Temple and Schur bounds for Fe₄ as a sulfide-bridged chain

Sites 1, 4 are Fe²⁺ (s = 2); sites 2, 3 are Fe³⁺ (s = 5/2). H = Σ J Sᵢ·Sⱼ over 3 bonds (model values, cm⁻¹):
J = 220 on 1–2
J = 200 on 2–3, 3–4
Bound E(S), the lowest energy of total spin S, and find the ground state's spin.

Bounds are rounded outwards (lower ones down, upper ones up), and the squared elements w and the terms of Schur's sum are rounded up. Errors and differences come from the printed numbers.

With S(…) summing spins, H is H₀ = 200 S(1,3)·S(2,4) plus V = 20 S₁·S₂ − 200 S₁·S₄. If S(1,3) and S(2,4) have spins a and b, H₀ has Kambe's levels ε = −100 a(a+1) − 100 b(b+1) + 100 S(S+1). Piece by piece,
  20 S₁·S₂ ≥ −20×2×(5/2 + 1) = −140
  −200 S₁·S₄ ≥ −200×2×2 = −800
So V ≥ −140 − 800 = −940.

By Weyl, a sector's nth level is at least its nth ε − 940; ρ is this bound for n = 2. Its first Kambe state has ⟨H⟩ = η ≥ E, where each bond of V adds J × projection factors × the dot product of the groups it joins. V's squared elements w to other states follow from 6j symbols, and only nonzero ones are listed. Temple gives E ≥ η − Σw/(ρ − η) if η < ρ. The Schur complement gives E ≥ L if L < ρ and Σ w/(ε − 940 − L) ≤ η − L.

S = 0, 5 multiplets: (a, b) = (9/2, 9/2) at ε = −4950, (7/2, 7/2) at −3150, (5/2, 5/2) at −1750, (3/2, 3/2) at −750, …
  η = −4950 + 20×(4/9)×(5/9)×(−99/4) − 200×(4/9)×(4/9)×(−99/4) = −36850/9, between −4094.45 and −4094.44, and ρ = −4090.
  To (7/2, 7/2) at −3150: w = (20 + 200)²×125/81 < 74692
  Temple: E ≥ −4094.45 − 74692/4.44 ≥ −20917.0, worse than Weyl's −5890.
  Schur: L = −4365.6 works, as 74692/275.6 ≤ 271.02 ≤ 271.15.

S = 1, 13 multiplets: (a, b) = (9/2, 9/2) at ε = −4750, (7/2, 9/2) at −3850, (9/2, 7/2) at −3850, (7/2, 7/2) at −2950, …
  η = −4750 + 20×(4/9)×(5/9)×(−95/4) − 200×(4/9)×(4/9)×(−95/4), between −3929.02 and −3929.01, and ρ = −4790.
  To (7/2, 9/2) at −3850: w = (5×20 − 4×200)²×110/6561 < 8216
  To (9/2, 7/2) at −3850: w = (20 + 200)²×1760/6561 < 12984
  To (7/2, 7/2) at −2950: w = (20 + 200)²×9625/6561 < 71003
  Temple fails, as η ≥ ρ.
  Schur: L = −4816.2 works, as 8216/26.2 + 12984/26.2 + 71003/926.2 ≤ 313.59 + 495.58 + 76.67 = 885.84 ≤ 887.18.

S = 2, 18 multiplets: (a, b) = (9/2, 9/2) at ε = −4350, (7/2, 9/2) at −3450, (9/2, 7/2) at −3450, (5/2, 9/2) at −2750, …
  η = −4350 + 20×(4/9)×(5/9)×(−87/4) − 200×(4/9)×(4/9)×(−87/4) = −97150/27, between −3598.15 and −3598.14, and ρ = −4390.
  To (7/2, 9/2) at −3450: w = (5×20 − 4×200)²×35/729 < 23526
  To (9/2, 7/2) at −3450: w = (20 + 200)²×560/729 < 37180
  To (7/2, 7/2) at −2550: w = (20 + 200)²×1925/1458 < 63903
  Temple fails, as η ≥ ρ.
  Schur: L = −4465.7 works, as 23526/75.7 + 37180/75.7 + 63903/975.7 ≤ 310.78 + 491.15 + 65.5 = 867.43 ≤ 867.55.

S = 3, 20 multiplets: (a, b) = (9/2, 9/2) at ε = −3750, (7/2, 9/2) at −2850, (9/2, 7/2) at −2850, (5/2, 9/2) at −2150, …
  η = −3750 + 20×(4/9)×(5/9)×(−75/4) − 200×(4/9)×(4/9)×(−75/4) = −83750/27, between −3101.86 and −3101.85, and ρ = −3790.
  To (7/2, 9/2) at −2850: w = (5×20 − 4×200)²×65/729 < 43690
  To (9/2, 7/2) at −2850: w = (20 + 200)²×1040/729 < 69049
  To (7/2, 7/2) at −1950: w = (20 + 200)²×1625/1458 < 53944
  Temple fails, as η ≥ ρ.
  Schur: L = −3934.4 works, as 43690/144.4 + 69049/144.4 + 53944/1044.4 ≤ 302.57 + 478.18 + 51.66 = 832.41 ≤ 832.54.

Diagonalization certifies −4149.323 ≤ E(0) ≤ −4149.322. Errors from that upper end, relative to η − E ≈ −4094.44 + 4149.322 = 54.882, with Schur and Ritz keeping the lowest Kambe states exactly:
  Weyl: ≥ −5890 (3172%)
  Temple: ≥ −20917.0 (30552%)
  1 state: ≥ −4365.6 (394%), ≤ −4094.44 (100%)
  2 states: ≥ −4152.0 (4.9%), ≤ −4145.7 (6.6%)
  3 states: ≥ −4149.391 (0.13%), ≤ −4149.13 (0.35%)
  4 states: ≥ −4149.326 (<0.01%), ≤ −4149.315 (0.013%)
With the true second level, about −2856.6, in place of ρ, Temple's formula would give −4094.44 − 74692/1237.84 ≈ −4154.8, an error of 10%.

For other spins Weyl gives E(4) ≥ −3890 from (9/2, 9/2), E(5) ≥ −2890 from (9/2, 9/2), E(6) ≥ −1690 from (9/2, 9/2), and no less for the rest. That leaves S = 0, 1 and 2 open. With every sector diagonalized, E(0) ≤ −4149.322 and any other spin has E ≥ −4023.47, so 0 is lowest, by at least 125.852 cm⁻¹.